Glauber dynamics of the Ising antiferromagnet in a field on the honeycomb lattice with a site on every edge

Every site of the honeycomb lattice with a site on every edge (each corner site has 3 neighbours; each edge site has 2 neighbours) has a spin + or −. A configuration's weight has a factor 1/2 per bond with equal spins and 5 per +. At rate 1 each site is redrawn given the rest. Bound the generator's least nonzero decay rate Δ, for all large periodic systems whose sides are multiples of 6 cells.

All bounds and ranges are rounded outwards (lower limits down, upper ones up). The percentage width comes from the printed bounds.

Dobrushin's bound. A one-site difference between two coupled copies heals at rate 1. It spreads to a neighbour no faster than its influence, the total variation by which it changes that neighbour's law. So Δ ≥ 1 − Σ influence. Throughout, outside neighbours are treated as independent, even if shared or adjacent, which only adds cases. A site's law, as one neighbour (the partner) changes, with one row for each value of its odds:
other neighbours | odds +:− without the partner | P(+) if the partner is +, − | influence
corner site:
++ | 5:4 | 5/13, 5/7 | 30/91
+− | 5:1 | 5/7, 10/11 | 15/77
−− | 20:1 | 10/11, 40/41 | 30/451
edge site:
+ | 5:2 | 5/9, 5/6 | 5/18
− | 10:1 | 5/6, 20/21 | 5/42
Here weighting corner and edge sites 8:7 multiplies each term by the neighbour's weight over the site's, and 1 − max((21/8)·5/18, (16/7)·30/91) gives Δ ≥ 157/637.

Pairs. Minus the generator is a sum H of projectors hₓ = 1 − (conditional average over site x), which commute unless adjacent, so H² ≥ H + Σ{h,h′} over bonds. Also {h,h′} ≥ −c(th + h′/t) for any t > 0, with c the two sites' maximal correlation given the rest. The largest distinct values:
their odds without each other | joint weights | c²
5:4, 5:2 | [[25,20], [40,8]] | 600²/(45·48·65·28) = 25/273
5:4, 10:1 | [[25,5], [40,2]] | 150²/(30·42·65·7) = 25/637
5:1, 5:2 | [[25,20], [10,2]] | 150²/(45·12·35·22) = 25/462
5:1, 10:1 | [[50,10], [20,1]] | 150²/(60·21·70·11) = 25/1078
20:1, 5:2 | [[50,40], [5,1]] | 150²/(90·6·55·41) = 25/1353
20:1, 10:1 | [[200,40], [20,1]] | 600²/(240·21·220·41) = 25/3157
So c ≤ 0.3027. Then weighting corner and edge sites 11:9 multiplies each term by the neighbour's weight over the site's, and 1 − max((27/11)·0.3027, (22/9)·0.3027) gives Δ ≥ 0.257.

The coefficient of h may depend on the other sites, which h leaves alone. An exact check shows {h,h′} + ah + a′h′ ≥ 0 with these a, listed by the site's odds without its partner, for partner +, −:
corner site: 5:4 → 0.21, 0.36; 5:1 → 0.14, 0.29; 20:1 → 0.05, 0.21
edge site: 5:2 → 0.31, 0.48; 10:1 → 0.15, 0.31
Over its bonds, a site's a add up to 3·0.21 = 0.63 amid +++ (corner); 0.36 + 2·0.14 = 0.64 amid ++− (corner); 2·0.29 + 0.05 = 0.63 amid +−− (corner); 3·0.21 = 0.63 amid −−− (corner); 2·0.31 = 0.62 amid ++ (edge); 0.48 + 0.15 = 0.63 amid +− (edge); 2·0.31 = 0.62 amid −− (edge). The largest possible sum is 0.64, so Δ ≥ 0.36.

Clusters. A semidefinite program shares the products in H² among the bonds and the connected sets of k sites, so that each set's Σb{h,h′} + Σah is ≥ 0 for every boundary. Then Δ ≥ 1 − Σa, summed over the sets that contain a site.
k | shapes | boundary cases | Δ ≥ (each a constant) | Δ ≥ (each a depends on the neighbours) | unknowns in the latter | seconds
2 | 1 | 6 | 0.258 | 0.380 | 10 | 0.02
3 | 2 | 18 | 0.378 | 0.407 | 33 | 0.05
4 | 2 | 22 | 0.395 | 0.414 | 48 | 0.1
5 | 3 | 37 | 0.418 | 0.420 | 80 | 1
Without the positive products of non-neighbours, k = 5 gives 0.396.

Upper bound. Δ ≤ ⟨H²⟩/⟨H⟩ for any test function. Take Σεₓuₓ, with u = 1, −1 on +, − and ε alternating in sign. With dₓ = hₓuₓ, the ratio is 1 + 2Σ_bonds Re(ε*ε′)⟨dd′⟩/Σ_sites |ε|²⟨d²⟩. Each average lies between its extremes over all boundary conditions of a surrounding patch:
patch | ⟨d²⟩ corner | ⟨d²⟩ edge | ⟨dd′⟩ | Δ ≤
5 sites (0.01 s) | 0.697 to 0.87 | 0.556 to 0.819 | 0.138 to 0.225 | 0.606
10 sites (0.01 s) | 0.738 to 0.807 | 0.624 to 0.694 | 0.15 to 0.176 | 0.513
14 sites (0.02 s) | 0.772 to 0.798 | 0.64 to 0.681 | 0.159 to 0.174 | 0.476
20 sites (0.5 s) | 0.774 to 0.787 | 0.646 to 0.661 | 0.162 to 0.169 | 0.454
Per cell, the last is 1 + (−12·0.162)/(2·0.787 + 3·0.661). So 0.420 ≤ Δ ≤ 0.454, a width of 7.5% of the upper bound.